Exact dimer ground states of a spin-(1, 1, ½, ½) chain with two dimers per cell

Each cell n ∈ ℤ has spins aₙ, bₙ, cₙ and dₙ of lengths 1, 1, ½ and ½ (ħ = 1), in that order. With Tₙ = aₙ + bₙ and Uₙ = cₙ + dₙ,

H = D + λV, D = Σₙ [0.5 Tₙ² + 0.5 Uₙ²], V = Σₙ [bₙ·Uₙ + 2 cₙ₊₁·Uₙ].

Singlets on these dimers have energy 0. Bracket the range −λ₋ ≤ λ ≤ λ₊ in which no state is lower.

Bounds are rounded outwards (lower ones down, upper ones up), but values after ≈ are rounded to the nearest. Percentages come from the printed bounds.

If C is a spin, or a sum of spins, outside a dimer of total spin T, and has length at most ℓ, then −r T²/2 ≤ C·T ≤ ℓ T²/2, with r = 1 for ℓ = ½ and ℓ + 1 otherwise, the triplet being the worst case. H ≥ 0 as long as each dimer's term in D pays for its terms in λV.

For λ > 0, the terms of V, grouped by dimer, obey (bₙ + cₙ₊₁)·Uₙ + cₙ₊₁·Uₙ ≥ −(5/2 + 1) Uₙ²/2, so λ₊ ≥ 2/7.

Any state with ⟨λV⟩ < 0 wins once |λ| > ⟨D⟩/|⟨V⟩|. Trial states that gained little or nothing are left out. As a product state that repeats every cell, couple a₁ with b₁ to a singlet, so that ⟨a₁·b₁⟩ = −2; couple d₁ with c₂ to a singlet, so that ⟨d₁·c₂⟩ = −3/4. Per cell this has ⟨D⟩ = 3/4 and ⟨V⟩ = −3/2, so λ₊ ≤ 1/2. Matrix-product states of bond dimension χ give λ₊ ≤ 0.9059/2.1175 ≤ 0.4279 (χ = 8) and 0.8216/1.9360 ≤ 0.4244 (χ = 16). Sharing each term among its copies in a cluster, equally or optimally, gives these lower bounds on λ₊:

best cluster tried of each length | equal shares | optimized | short of 0.4244 by | time
c₁…d₂ | 0.360 | 0.406 | 4.3% | 0.03 s
b₁…d₂ | 0.263 | 0.406 | 4.3% | 0.05 s
a₁…d₂ | 0.344 | 0.409 | 3.6% | 0.1 s
c₁…c₃ | 0.301 | 0.412 | 2.9% | 0.5 s
c₁…d₃ | 0.385 | 0.4162 | 1.9% | 3 s

So 0.4162 ≤ λ₊ ≤ 0.4244. The lower bound comes from the row c₁…d₃, and the upper from the state with χ = 16, by separate certificates that are not printed.

For λ < 0, the terms of −V, grouped by dimer, obey −(bₙ + cₙ₊₁)·Uₙ − cₙ₊₁·Uₙ ≥ −(3/2 + 1/2) Uₙ²/2, so λ₋ ≥ 1/2. H is also the sum of the translates of

0.5 T₂² + 0.32 U₁² + 0.18 U₂² + λ[b₂·U₂ + 2 c₂·U₁],

which on c₁…d₂ first turns negative at |λ| = 1.6719 for total spin 0, 0.6677 for 1, 0.6639 for 2 and 1.1552 for 3 (and no sooner for any other), so λ₋ ≥ 0.663.

As a product state that repeats every cell, couple b₁ + d₁ (spin 3/2) with a₁ to total spin ½, pointing up, so that ⟨a₁·b₁⟩ = −5/3, ⟨a₁·d₁⟩ = −5/6, ⟨bᶻ₁⟩ = 5/9, ⟨dᶻ₁⟩ = 5/18 and ⟨aᶻ₁⟩ = −1/3; point c₁ up. Per cell this has ⟨D⟩ = 11/9 and ⟨V⟩ = 14/9, so λ₋ ≤ 11/14 ≈ 0.7857. The best state of a finite run, with singlets elsewhere, gives λ₋ ≤ 0.7735 on a₁…d₂ (total spin 1). Matrix-product states give λ₋ ≤ 1.2209/1.7881 ≤ 0.6828 (χ = 4) and 1.1683/1.7345 ≤ 0.6736 (χ = 8). Clusters give these lower bounds on λ₋:

best cluster tried of each length | equal shares | optimized | short of 0.6736 by | time
c₁…d₂ | 0.587 | 0.6639 | 1.4% | 0.03 s
c₁…a₃ | 0.587 | 0.6639 | 1.4% | 0.05 s
a₁…d₂ | 0.511 | 0.6665 | 1.1% | 0.1 s
c₁…c₃ | 0.455 | 0.6675 | 0.91% | 0.5 s
c₁…d₃ | 0.550 | 0.6692 | 0.65% | 3 s

So 0.6692 ≤ λ₋ ≤ 0.6736. The lower bound comes from the row c₁…d₃, and the upper from the state with χ = 8, by separate certificates that are not printed.